Casimir inequalities for a spin-1 Heisenberg strip with three sites and one pentagon per cell

Each cell n ∈ ℤ has spins aₙ, bₙ and cₙ of length 1 (ħ = 1), and

H = Σₙ [aₙ·cₙ + bₙ·aₙ₊₁ + aₙ·aₙ₊₁ + cₙ·bₙ₊₁].

Bound the ground-state energy per cell, e, in exact rationals by adding angular momenta.

Bounds and percentage ranges are rounded outwards (lower ends down, upper ends up), but a fraction's decimal after ≈ is rounded to the nearest. The gap and percentages come from the printed bounds.

Averaged over n, let x = ⟨aₙ·cₙ + bₙ·aₙ₊₁⟩/2, y = ⟨aₙ·aₙ₊₁⟩ and z = ⟨cₙ·bₙ₊₁⟩, so that e = 2x + y + z. A block here is two groups of spins, with one coupling inside each and one between them. The pairs in a group of total length A add up to [A(A + 1) − Σs(s + 1)]/2, and groups of lengths A ≥ B have a scalar product in [−B(A + 1), AB]. A block's lowest level, averaged over its images under the lattice's symmetries, is a linear inequality on the means, and a linear program combines these.

Single bonds give x ≥ −2, y ≥ −2 and z ≥ −2, so e ≥ −4 − 2 − 2 = −8.

Blocks of three spins:
- a₂·(b₁ + c₂) ≥ −1×(2 + 1), so x ≥ −3/2 (the last optimum had −2).
- c₁·(a₁ + b₂) ≥ −1×(2 + 1), so x + z ≥ −3 (was −4).
- a₂·(a₁ + a₃) ≥ −1×(2 + 1), so y ≥ −3/2 (was −2).
Then e = x + (x + z) + y ≥ −3/2 − 3 − 3/2 = −6. An optimal point is x = −3/2, y = −3/2, z = −3/2.

Blocks of four spins:
- a₂·(a₁ + b₁ + c₂) ≥ −1×(3 + 1), so 2x + y ≥ −4 (was −9/2).
- a₂·(a₁ + b₁ + a₃) ≥ −1×(3 + 1), so x + 2y ≥ −4 (was −9/2).
Then e = (1/3)(2x + y) + (1/3)(x + 2y) + (x + z) ≥ −4/3 − 4/3 − 3 = −17/3 ≈ −5.6667. An optimal point is x = −4/3, y = −4/3, z = −5/3.

Blocks of five spins:
- a₂·(a₁ + b₁ + c₂ + a₃) ≥ −1×(4 + 1), so x + y ≥ −5/2 (was −8/3).
Then e = (x + y) + (x + z) ≥ −5/2 − 3 = −11/2 = −5.5. An optimal point is x = −1, y = −3/2, z = −2. Such blocks of six gain nothing in x, y and z alone.

Bring in the uncoupled p = ⟨aₙ·bₙ + cₙ·aₙ₊₁⟩/2, q = ⟨bₙ·cₙ₊₁⟩, r = ⟨aₙ·cₙ₊₁ + bₙ·aₙ₊₂⟩/2 and t = ⟨aₙ·aₙ₊₂⟩, which must cancel in the end:
- With a₁ + b₁ + c₂ of length 0, 1, 2 or 3, 3 a₂·(a₁ + b₁ + c₂) + a₁·b₁ + a₁·c₂ + b₁·c₂ is at least 0 − 3 = −3, −6 − 2 = −8, −9 + 0 = −9 or −12 + 3 = −9, so 6x + 3y + p + q + r ≥ −9.
- With a₁ + b₁ + c₂ + a₃ of length 0, 1, 2, 3 or 4, 4 a₂·(a₁ + b₁ + c₂ + a₃) + a₁·b₁ + a₁·c₂ + a₁·a₃ + b₁·c₂ + b₁·a₃ + c₂·a₃ is at least −4, −11, −13, −14 or −14, so 8x + 8y + 2p + q + 2r + t ≥ −14.
- With c₁ + b₂ of length 0, 1 or 2, −a₂·(c₁ + b₂) + c₁·b₂ is at least 0 − 2 = −2, −1 − 1 = −2 or −2 + 1 = −1, so z − 2p ≥ −2.
- With a₁ + b₁ of length 0, 1 or 2, −2 c₂·(a₁ + b₁) + a₁·b₁ is at least 0 − 2 = −2, −2 − 1 = −3 or −4 + 1 = −3, so p − 2q − 2r ≥ −3.
- With a₁ + b₁ and c₂ + a₃ of lengths (0, 0), (0, 1), (0, 2), (1, 0), (1, 1), (1, 2), (2, 0), (2, 1) or (2, 2), −3 (a₁ + b₁)·(c₂ + a₃) + a₁·b₁ + 3 c₂·a₃ is at least −8, −5, 1, −7, −7, −4, −5, −8 or −8, so 4p − 3q − 6r − 3t ≥ −8.
Then e = (5/69)(6x + 3y + p + q + r) + (9/92)(8x + 8y + 2p + q + 2r + t) + (18/23)(x + z) + (5/23)(z − 2p) + (5/138)(p − 2q − 2r) + (3/92)(4p − 3q − 6r − 3t) ≥ −15/23 − 63/46 − 54/23 − 10/23 − 5/46 − 6/23 = −119/23 ≈ −5.1739. An optimal point is x = −33/23, y = −17/23, z = −36/23, p = 5/23, q = 17/23, r = 20/23, t = 11/23.

All two-group blocks of up to six among seven consecutive spins (ordered a₁, b₁, c₁, a₂, …), with 12 unknowns, give e ≥ −596/119 ≈ −5.0084 from 11 inequalities, a separate certificate that is not printed. The uncoupled p, q, r and t were picked with hindsight, by trying subsets of the means in this program's certificate.

From above, take products of blocks in which two groups at full length are coupled to their least total spin. The projection theorem gives the moments, and a bond between blocks has their product. Periods of 1, 2 and 3 cells were searched.
- Single spins, repeated every three cells: point a₁, b₁, b₂, c₂, c₃ up and c₁, a₂, a₃, b₃ down. Then x = −1, y = (−2×1 + 1)/3 = −1/3 and z = (−2×1 + 1)/3 = −1/3, so e ≤ −8/3 ≈ −2.6667.
- Pairs, repeated every two cells: couple c₁ with b₂ to a singlet, so that ⟨c₁·b₂⟩ = −2; likewise c₂ with b₃; point a₁ up and a₂ down. Then x = 0, y = −1 and z = −2, so e ≤ −3.
- Up to five spins, repeated every three cells: couple c₁ + a₃ (spin 2) with b₂ to total spin 1, pointing down, so that, for example, ⟨c₁·b₂⟩ = −3/2, ⟨cᶻ₁⟩ = −3/4 and ⟨bᶻ₂⟩ = 1/2; likewise a₂ + b₃ with c₂, pointing down; couple c₃ with b₄ to a singlet, so that ⟨c₃·b₄⟩ = −2; point a₁ up. Then x = (−2×3/4 − 2×3/2 + 2×0)/6 = −3/4, y = (−2×3/4 + 9/16)/3 = −5/16 and z = (−2×3/2 − 2)/3 = −5/3, so e ≤ −167/48 ≈ −3.4792.

Numerically, locally translation-invariant density matrices on 7 spins certify e ≥ −4.720 (0.5 s for the best cluster tried), and a matrix-product state of bond dimension 32 certifies e ≤ −4.470 (2 s). The gap between the rational bounds −596/119 (from all two-group blocks) and −167/48 is 1.53, about 34% of |e| ≈ 4.470. By the numerical bounds, the rational lower bound's own error is 18 to 36% of that gap.

The matrix-product state has x = −1.26155, y = −0.57167, z = −1.37617, p = 0.18358, q = 0.63339, r = 0.45735 and t = −0.21560 (uncertified). Its excess over −119/23, which includes its own error, is the sum of each inequality's slack times its multiplier:

inequality | slack | multiplier | product
6x + 3y + p + q + r ≥ −9 | 0.99001 | 5/69 | 0.0717
8x + 8y + 2p + q + 2r + t ≥ −14 | 1.03389 | 9/92 | 0.1011
x + z ≥ −3 | 0.36228 | 18/23 | 0.2835
z − 2p ≥ −2 | 0.25667 | 5/23 | 0.0558
p − 2q − 2r ≥ −3 | 1.00210 | 5/138 | 0.0363
4p − 3q − 6r − 3t ≥ −8 | 4.73685 | 3/92 | 0.1545

These products, from the rounded means, add up to 0.7029.

With coupling J on the z bonds, e = 2x + y + Jz. Leaving out the uncoupled pairs, the inequalities above give:

J | optimal x, y, z | e ≥
0 to 1 | −3/2, −1, −3/2 | −4 − (3/2)J
1 to 4 | −1, −3/2, −2 | −7/2 − 2J